Nine impenetrable particles of unequal masses

Point particles of masses 3, 3, 3, 4, 4, 4, 4, 4 and 3 keep that order in a hard box of length 1. H = −Σ(1/mᵢ)∂ᵢ², and ψ vanishes at every contact, so this is a billiard in a 9-simplex. Bound its ground energy E, in units of π².

Bounds are rounded outwards (lower ones down, upper ones up). Percentages come from the printed bounds.

Equal masses m are free fermions with E = 285/m, and adding mass lowers E, so 285/4 ≤ E ≤ 95.

Let s₀, …, s₉ be the gaps. Their product φ is positive, and its local energy Hφ/φ, whose minimum is a lower bound (Barta), is 2/(3s₀s₁) + 2/(3s₁s₂) + 2/(3s₂s₃) + 1/(2s₃s₄) + 1/(2s₄s₅) + 1/(2s₅s₆) + 1/(2s₆s₇) + 1/(2s₇s₈) + 2/(3s₈s₉). Apply AM–GM with the weights (8, 5, 6, 5, 5, 5, 6, 5, 8)/53. The resulting monomial is least at s = (8, 13, 11, 11, 10, 10, 11, 11, 13, 8)/106, so π²E ≥ 8×53³/(8¹⁶·10²⁰·11⁴⁴·13²⁶·15⁵·18⁶·20²⁰·24²²)^(1/53), or E ≥ 50.54.

Dropping the kinetic energy of every (k + 1)-th particle turns it into a wall that may stand anywhere. A block between walls costs e/length², and by Hölder the blocks together cost at least (Σ∛e)³. Unequal blocks are triangles and tetrahedra, certified by finite elements. Their e and all cube roots are rounded down.

k | frozen particles | blocks' masses and e | cost
1 | 1, 3, 5, 7, 9 | (3) 1/3; (4) 1/4; (4) 1/4; (4) 1/4 | (0.693 + 0.629 + 0.629 + 0.629)³ ≥ 17.17
1 | 2, 4, 6, 8 | (3) 1/3; (3) 1/3; (4) 1/4; (4) 1/4; (3) 1/3 | (0.693 + 0.693 + 0.629 + 0.629 + 0.693)³ ≥ 37.15
2 | 1, 4, 7 | (3, 3) 5/3; (4, 4) 5/4; (4, 3) 1.450 | (1.185 + 1.077 + 1.131)³ ≥ 39.06
2 | 2, 5, 8 | (3) 1/3; (3, 4) 1.450; (4, 4) 5/4; (3) 1/3 | (0.693 + 1.131 + 1.077 + 0.693)³ ≥ 46.42
2 | 3, 6, 9 | (3, 3) 5/3; (4, 4) 5/4; (4, 4) 5/4 | (1.185 + 1.077 + 1.077)³ ≥ 37.22
3 | 1, 5, 9 | (3, 3, 4) 4.237; (4, 4, 4) 7/2 | (1.618 + 1.518)³ ≥ 30.84
3 | 2, 6 | (3) 1/3; (3, 4, 4) 3.888; (4, 4, 3) 3.888 | (0.693 + 1.572 + 1.572)³ ≥ 56.49
3 | 3, 7 | (3, 3) 5/3; (4, 4, 4) 7/2; (4, 3) 1.450 | (1.185 + 1.518 + 1.131)³ ≥ 56.35
3 | 4, 8 | (3, 3, 3) 14/3; (4, 4, 4) 7/2; (3) 1/3 | (1.671 + 1.518 + 0.693)³ ≥ 58.50

Each particle moves in k of its k + 1 rows, so E ≥ 17.17 + 37.15 ≥ 54.32, E ≥ (39.06 + 46.42 + 37.22)/2 ≥ 61.35 and E ≥ (30.84 + 56.49 + 56.35 + 58.50)/3 ≥ 67.39. From above, try Πsᵃ, with a power a for each gap.

gap | adjacent Σ1/m | a | Σ(1/m)/(2a − 1) | mean s
s₀ | 1/3 | 5/4 | 2/9 | 3.5/39 = 0.090
s₁ | 1/3 + 1/3 = 2/3 | 3/2 | 1/3 | 4/39 = 0.103
s₂ | 1/3 + 1/3 = 2/3 | 3/2 | 1/3 | 4/39 = 0.103
s₃ | 1/3 + 1/4 = 7/12 | 3/2 | 7/24 | 4/39 = 0.103
s₄ | 1/4 + 1/4 = 1/2 | 3/2 | 1/4 | 4/39 = 0.103
s₅ | 1/4 + 1/4 = 1/2 | 3/2 | 1/4 | 4/39 = 0.103
s₆ | 1/4 + 1/4 = 1/2 | 3/2 | 1/4 | 4/39 = 0.103
s₇ | 1/4 + 1/4 = 1/2 | 3/2 | 1/4 | 4/39 = 0.103
s₈ | 1/4 + 1/3 = 7/12 | 3/2 | 7/24 | 4/39 = 0.103
s₉ | 1/3 | 5/4 | 2/9 | 3.5/39 = 0.090

With Σ(2a + 1) = 39 and the fourth column's sum, Dirichlet's integral gives π²E ≤ 38×37×(97/36)/4. A polynomial factor improves on it:

degree | terms | E ≤ | excess over 71.25 | time
0 | 1 | 95.97 | 35% | 8 ms
1 | 10 | 95.30 | 34% | 8 ms
2 | 55 | 88.51 | 24% | 10 ms
3 | 220 | 86.98 | 22% | 0.1 s

So 71.25 ≤ E ≤ 86.98, where the lower bound is the equal-mass one, which no later step beats. The last trial state has the mean gaps (0.087, 0.109, 0.110, 0.106, 0.100, 0.100, 0.100, 0.099, 0.103, 0.086).